27 electrons in a three-dimensional parabolic dot

N = 27 electrons have H = Σ½(pᵢ² + rᵢ²) + ΣV(rᵢⱼ) on ℝ³, in oscillator units, with V = 1/r for each of 351 pair distances r. This is Hooke's atom with ω = 1 in atomic units. E is the ground-state energy.

Bounds are rounded outwards (lower ones down, upper ones up), and the constants in the Onsager bound in the safe direction. Gaps come from the printed numbers.

Filling shells gives 2 × 1.5 + 6 × 2.5 + 12 × 3.5 + 7 × 4.5 = 91.5 for V = 0, of which 90 is internal. Keeping fractions x of the internal kinetic energy and y of the trap leaves 90√(xy).

Tangent: convexity in r² gives 1/r ≥ 3/(2 × 3.45) − r²/(2 × 3.45³). Over 351 pairs that uses 27 × 1/3.45³ = 0.65752 of the trap, so E ≥ 1.5 + 90√0.34248 + 526.5/3.45, at least 206.77.

Pairs: give them 0.2 of the kinetic energy and 0.73 of the trap, as 0.4p²/27 + 0.73r²/54 + 1/r each. Its levels are certified to be at least 0.4749 if even and 0.4777 if odd, and the Young diagram [2¹³,1] allows the most even pairs, (351 − 156)/2 = 97.5. So E ≥ 1.5 + 90√(0.8 × 0.27) + 97.5 × 0.4749 + 253.5 × 0.4777 ≥ 210.72. Giving them everything, as Hall and Post do, yields 204.37.

Onsager: centre a countercharge 27 on the centre of mass, ρ = 0, filling a ball of radius 3.4. Its potential is at least 40.5(1 − ρ²/34.68)/3.4, and its self-energy is 437.4/3.4. Spreading each electron in a ball of radius 3.4/∛27 costs at most 0.9∛27/3.4. As field energy is positive, ΣV + 0.68696 × ½Σρᵢ² ≥ 1 × (192.970 − 21.442) up to rounding, so E ≥ 1.5 + 90√0.31304 + 171.528, at least 223.38.

From above, average the C(20, 7) determinants of least quanta at internal frequency Ω. By relative quanta q, with 1/r in units of √(Ω/2π):
q | pairs | ⟨1/r⟩ | product
0 | 19569/608 | 2 | 64.372
1 | 84897/608 | 4/3 | 186.178
2 | 13797/304 | 7/6 | 52.949
3 | 29535/304 | 1 | 97.155
4 | 10665/608 | 11/12 | 16.079
5 | 11025/608 | 5/6 | 15.111
6 | 147/152 | 25/32 | 0.756
The sum is 432.600, so the energy is 1.5 + 45(Ω + 1/Ω) + 172.582√Ω, and Ω = 0.52 gives E ≤ 235.89.

Relative to the shift 235.89 − 91.5, the gaps are 20% for the tangent, 17% for pairs and 8.7% for Onsager, so 223.38 ≤ E ≤ 235.89.

For other N:
N | free | tangent point | tangent bound | radius | Onsager | Ω | upper
13 | 35.5 | 2.9 | 65.07 | 2.85 | 67.72 | 0.62 | 72.72
26 | 87 | 3.4 | 194.62 | 3.35 | 209.90 | 0.53 | 221.83
28 | 96 | 3.5 | 219.16 | 3.4 | 237.20 | 0.52 | 250.26
54 | 227 | 4.15 | 630.22 | 4.1 | 701.71 | 0.43 | 730.57